Boundary terms in a cluster bound for the extended Hubbard model on the star lattice at n = 13/12

Spin-½ electrons move on an infinite two-dimensional lattice with sites A, B, C, D, E and F in each cell. Each cell's bonds, with the far end's cell offset in brackets, are of two types:
  α (in triangles): A–B, A–C, B–C, D–E, D–F, E–F
  β (between triangles): A–D, E–B(1,0), F–C(0,1)
Each site has three bonds.

  H = Σ_bonds [−t T_ij + V n_i n_j] + Σ_sites U d_i,

with T_ij = Σ_σ (c†_iσ c_jσ + h.c.), n_i = n_i↑ + n_i↓ and d_i = n_i↑ n_i↓. Here t = 1, V = 1 and U = 16. There are n = 13/12 electrons per site, or 13/2 per cell, and e is the ground-state energy per site.

Take the cluster A00 B00 C00 D00, with sites numbered 1 to 4 in that order. Sites are named by position, so B10 is site B of cell (1,0). Which equalities between the means of equivalent operators raise its lower bound on e most, once the weights of H's own terms are optimized?

Bounds are rounded outwards (lower ones down, upper ones up). Gaps and percentages come from the printed numbers.

Averaging a ground state over the lattice's symmetries keeps its energy and gives equivalent terms equal means. All sites are equivalent. So if a cluster operator h has the same total coefficient, for each type of term, as one cell of H − μ Σ n_i, then 6e − 6.5μ = ⟨h⟩, which is at least the lowest level λ of h over all sectors of particle number and Sᶻ. Each bound has its own best μ, and a cluster's means refer to a mixture of the lowest states of h with the right density. The cluster has the bonds α 12 13 23, β 14. Equal weights give
  h = −2(T_12 + T_13 + T_23) − 3 T_14 + 24(d_1 + d_2 + d_3 + d_4) + 2(n_1 n_2 + n_1 n_3 + n_2 n_3) + 3 n_1 n_4 − μ[1.5(n_1 + n_2 + n_3 + n_4)],
and e ≥ 2.4469 at μ ≈ 16.75. The largest sector has 36 states. Some of the means that should agree are (uncertified)
  d_1 0.078, d_2 0.110, d_4 0.138;
  T_12 0.336, T_23 0.649;
  n_1 n_2 1.103, n_2 n_3 1.173;
  n_1 1.021, n_2 1.097, n_4 1.120.
The optimized weights, at μ = 16.63, round to
  h = −5.03(T_12 + T_13)/2 − 0.97 T_23 − 3 T_14 + 42.92 d_1 + 30.16(d_2 + d_3)/2 + 22.92 d_4 + 1.73(n_1 n_2 + n_1 n_3)/2 + 4.27 n_2 n_3 + 3 n_1 n_4 − 40.53 n_1 − 35.77(n_2 + n_3)/2 − 23.48 n_4.
With 0, 1, 2, … electrons the lowest levels are about 0.00, −41.58, −63.44, −81.42, −92.884, −92.883, −89.27, −82.00, −67.56. The proved minimum gives e ≥ [−92.8845 + 16.63 × 6.5]/6 ≥ 2.5350. A separate certificate, not shown, has less rounded coefficients, and its own minimum over all particle numbers gives 2.5354.

Upper bounds come from trial states. Uncorrelated sites, filled at random so as to minimize just the on-site terms, have energy 3.09375. A Hartree–Fock state in a doubled cell (local spins up to 0.49, a net spin of 0.07 per site, densities that differ by up to 0.32 on equivalent sites) gives e ≤ 2.7707. Separate strips holding 17/18 of the bonds, in matrix-product states of bond dimension 120, give e ≤ 2.6847. A gap is the distance from a lower bound to 2.6847, relative to the energy 3.09375 − 2.6847 ≈ 0.4091 gained over the uncorrelated sites.

If operators O₁ and O₂ are equivalent in the lattice, a multiple of O₁ − O₂ may be added to h, and the best one forces ⟨O₁⟩ = ⟨O₂⟩. Below, operators are averaged over the permutations generated by (2 3). We write S_i for the spin at i, X_ij = Σ_σ (c†_iσ c_jσ + h.c.) n_i,−σ, Y_ij = Σ_σ (c†_iσ c_jσ + h.c.)(n_i,−σ − n_j,−σ)², S_ij = ½ c†_i σ c_j + h.c. (σ being the Pauli matrices) and R_kij = c†_k↑ c†_k↓ (c_i↓ c_j↑ + c_j↓ c_i↑) + h.c. For the five types of operator whose means disagree most, among simple ones on up to three orbitals, imposing just the most violated relation gives
  X_12 − X_21, with mean 0.059: e ≥ 2.5552;
  X_14 − X_41, with mean 0.042: e ≥ 2.5423;
  n_2 S_1·S_3 − n_1 S_2·S_3, with mean 0.019: e ≥ 2.5355;
  Y_12 − Y_23, with mean 0.016: e ≥ 2.5380;
  S_1·S_2 − S_2·S_3, with mean 0.016: e ≥ 2.5355.
Each step below makes such trials and keeps the best, reoptimizing all coefficients. An arrow is a translation, and ~ another symmetry.
step | O₁ | O₂ | their sites | ⟨O₁⟩, ⟨O₂⟩ before | both after | lower bound | its rise as a share of the starting gap
1 | X_12 | X_21 | A00 B00 ~ B00 A00 | 0.326, 0.267 | 0.303 | 2.5552 | 13%
2 | X_14 | X_41 | A00 D00 ~ D00 A00 | 0.479, 0.389 | 0.430 | 2.5754 | 14%
3 | R_213 | R_123 | B00 A00 C00 ~ A00 B00 C00 | 0.020, 0.006 | 0.015 | 2.5781 | 1.8%
4 | S_2·S_3 | S_1·S_2 | B00 C00 ~ A00 B00 | −0.098, −0.146 | −0.133 | 2.5786 | 0.3%
5 | S_2·S_13 | S_1·S_23 | B00 A00 C00 ~ A00 B00 C00 | −0.063, −0.089 | −0.068 | 2.5803 | 1.1%
6 | n_1 T_23 | n_2 T_13 | A00 B00 C00 ~ B00 A00 C00 | 0.414, 0.407 | 0.411 | 2.5806 | 0.2%
7 | Y_23 | Y_12 | B00 C00 ~ A00 B00 | 0.241, 0.235 | 0.234 | 2.5809 | 0.2%
8 | X_23 | X_12 | B00 C00 ~ A00 B00 | 0.301, 0.297 | 0.298 | 2.5811 | 0.1%
9 | n_2 S_1·S_3 | n_1 S_2·S_3 | B00 A00 C00 ~ A00 B00 C00 | −0.116, −0.119 | −0.119 | 2.5815 | 0.3%

At step 3 the largest mismatch, 0.046 between S_2·S_3 and S_1·S_2, would have gained 0.0006, against 0.0027 for the one kept.

Optimizing the weights of H's terms imposes 6 relations and gives 2.5354. Whole families, with P_ij = c†_i↑ c†_i↓ c_j↓ c_j↑ + h.c., add to that:
family | more relations | lower bound | share of that gap closed
+ X_ij | 3 | 2.5754 | 27%
+ n_i d_j | 3 | 2.5632 | 19%
+ d_i d_j | 1 | 2.5385 | 2.1%
+ Y_ij | 1 | 2.5380 | 1.7%
+ d_k S_i·S_j | 1 | 2.5362 | 0.5%
+ P_ij | 1 | 2.5362 | 0.5%
+ S_k·S_ij | 1 | 2.5359 | 0.3%
+ n_k S_i·S_j | 1 | 2.5355 | 0.1%
+ n_k T_ij | 1 | 2.5355 | 0.1%
+ S_i·S_j | 1 | 2.5355 | 0.1%
+ the families on up to two orbitals together | 10 | 2.5778 | 28%
+ the families on up to three orbitals together | 16 | 2.5823 | 31%
The first eight families' largest mismatches at the optimized weights are X_12 0.326 against X_21 0.267; n_1 d_2 0.099 against n_2 d_1 0.093; d_1 d_2 0.002 against d_2 d_3 0.000; Y_12 0.272 against Y_23 0.256; d_2 S_1·S_3 0.016 against d_1 S_2·S_3 0.010; P_12 0.013 against P_23 0.010; S_2·S_13 −0.057 against S_1·S_23 −0.072; n_2 S_1·S_3 −0.115 against n_1 S_2·S_3 −0.134.
The families R_kij and d_k T_ij, with two relations in all, gain next to nothing alone and have no row. The last row took 0.3 s from a warm start, and the nine chosen relations reach 98% of its gain over their starting point.

The gap 0.1024 of the best bound splits among the terms of H by the difference of their uncertified means:
term | coefficient per site | mean in the bound | in the best trial state | part of the gap
d_i | 16 | 0.10120 | 0.09465 | −0.105
T_ij on α bonds | −1 | 0.42235 | 0.34337 | 0.079
n_i n_j on α bonds | 1 | 1.15508 | 1.15992 | 0.005
T_ij on β bonds | −0.5 | 0.68238 | 0.44835 | 0.117
n_i n_j on β bonds | 0.5 | 1.14333 | 1.15592 | 0.006

Result: 2.5823 ≤ e ≤ 2.6847, a gap of 25%. The lower bound comes from adding the families on up to three orbitals together, by a separate certificate that is not shown. The best mean-field energy found, 2.7707, is too high by 0.0860 to 0.1884.